12 repelling beads joined by 14 springs into two beads bridged by strands of 3, 3, 4 and 4 springs

Classical beads a to l move in a plane. Each of the springs ab, ai, bc, bg, bl, cd, de, ef, eh, ej, fg, hi, jk, kl has the energy r²/2, and each of the 66 pairs of beads adds −ln r, r being their distance. Springs can cross. Enclose the lowest energy E₀.

Bounds are rounded outwards (lower ones down, upper ones up), the best c down, and energies in other dimensions up. Unless stated otherwise, gaps come from the printed bounds.

For any w > 0, −ln r ≥ m(w) − wr²/2 with m = (1 + ln w)/2, and equality at w = 1/r². Giving each pair a weight w leaves Σ m(w) plus a quadratic form in the positions, with the matrix Ω = L − L(w), where L is the springs' graph Laplacian and L(w) that of the weights. So Ω ⪰ 0 proves E₀ ≥ Σ m(w).

Equal weights. The degrees are 2, 4, 2, 2, 4, 2, 2, 2, 2, 2, 2, 2, and det(λ − L) = λ(λ − 1)²(λ − 2)(λ − 3)²(λ² − 4λ + 2)(λ² − 6λ + 4)(λ² − 8λ + 14). Its lowest nonzero root, 0.5858, must cover the eigenvalue 12w of L(w), so w = 0.04881 (rounded down) and E₀ ≥ −66.66.

Paths. There are 14, 22, 27, 3 pairs at graph distances D = 1, 2, 3, 4. Try w = c/D². By Cauchy–Schwarz a pair's r² is at most D times the sum of r² along a shortest path, so it loads each spring there by c/D, shared equally among such paths. The loads, divided by c, are
ab bl eh ej: 1 + 4/2 + 7/3 + (3/2)/4 = 5.7083
bc bg de ef: 1 + 4/2 + (11/2)/3 = 4.8333
ai hi jk kl: 1 + 2/2 + 5/3 + (3/2)/4 = 4.0417
cd fg: 1 + 2/2 + (11/2)/3 = 3.8333
Loads up to 1 keep Ω ⪰ 0, so c ≈ 0.1752. The unrounded c gives m ≈ −0.3710, −1.0641, −1.4696, −1.7573 and E₀ ≥ −73.56. Testing Ω directly allows c = 0.2692, for −59.38.

Free weights. E is convex in the Gram matrix of the beads, so its minimum in 11 dimensions is easy to find, and its unrounded distances give the best w, here rounded down.
pairs | D | r | w | m | r in 2D
ab bl eh ej | 1 | 2.599 | 0.148 | −0.4553 | 2.87
ai hi jk kl | 1 | 1.895 | 0.278 | −0.1401 | 2.11
bc bg de ef | 1 | 2.144 | 0.217 | −0.2639 | 1.45
cd fg | 1 | 1.764 | 0.321 | −0.0682 | 1.87
ac ag cl dh dj fh fj gl | 2 | 3.772 | 0.0702 | −0.8282 | 2.01–3.98
ah jl | 2 | 3.035 | 0.108 | −0.6128 | 3.52
al hj | 2 | 4.589 | 0.0474 | −1.0246 | 5.72
bd bf ce eg | 2 | 3.217 | 0.0965 | −0.6691 | 3.06
bi bk ei ek | 2 | 4.073 | 0.0602 | −0.9050 | 4.47
cg df | 2 | 3.143 | 0.101 | −0.6463 | 2.06
ad af ch cj dl fl gh gj | 3 | 4.425 | 0.051 | −0.9880 | 3.26–4.73
ae bh bj el | 3 | 4.082 | 0.06 | −0.9067 | 4.69
ak hk ij il | 3 | 5.820 | 0.0295 | −1.2617 | 7.10
be | 3 | 3.263 | 0.0939 | −0.6828 | 3.91
cf dg | 3 | 3.604 | 0.0769 | −0.7826 | 2.78
ci ck di dk fi fk gi gk | 3 | 4.806 | 0.0432 | −1.0710 | 3.13–5.13
aj hl | 4 | 5.502 | 0.033 | −1.2056 | 6.72
ik | 4 | 6.600 | 0.0229 | −1.3883 | 8.03
Ω has the diagonal 1.054, 2.743, 0.859, 0.859, 2.743, 0.859, 0.859, 1.054, 1.069, 1.054, 1.069, 1.054, and exact elimination finds only the positive pivots 1.05, 2.05, 0.597, 0.175, 0.324, 0.547, 0.007, 0.505, 0.002, 0.008, 0.008. So E₀ ≥ −52.26. Weights of 14 digits (<0.01 s) give −52.21, and with the best of 150 descents in 2D,
−52.21 ≤ E₀ ≤ −48.52.

Relative to the spring energy, which the virial theorem fixes at 33, the gap is 55% with equal weights, 76% with paths, 33% with the best c and 11% with free weights. The relaxed optimum spans 4 dimensions (numerically), with Σx² = 42.8, 17.6, 17.3, 9.88 along its principal axes. The trial has Σx² = 69.2, 23.5. Of the gap, from unrounded values, 1.7% is the quadratic form Ω, and the tangents lose 98.3%, led by the rows of ac (29.9%), ci (15.9%) and bc (13.0%). The best energies found in 1D (−35.23) and in 3D (−51.64) obey the same bound.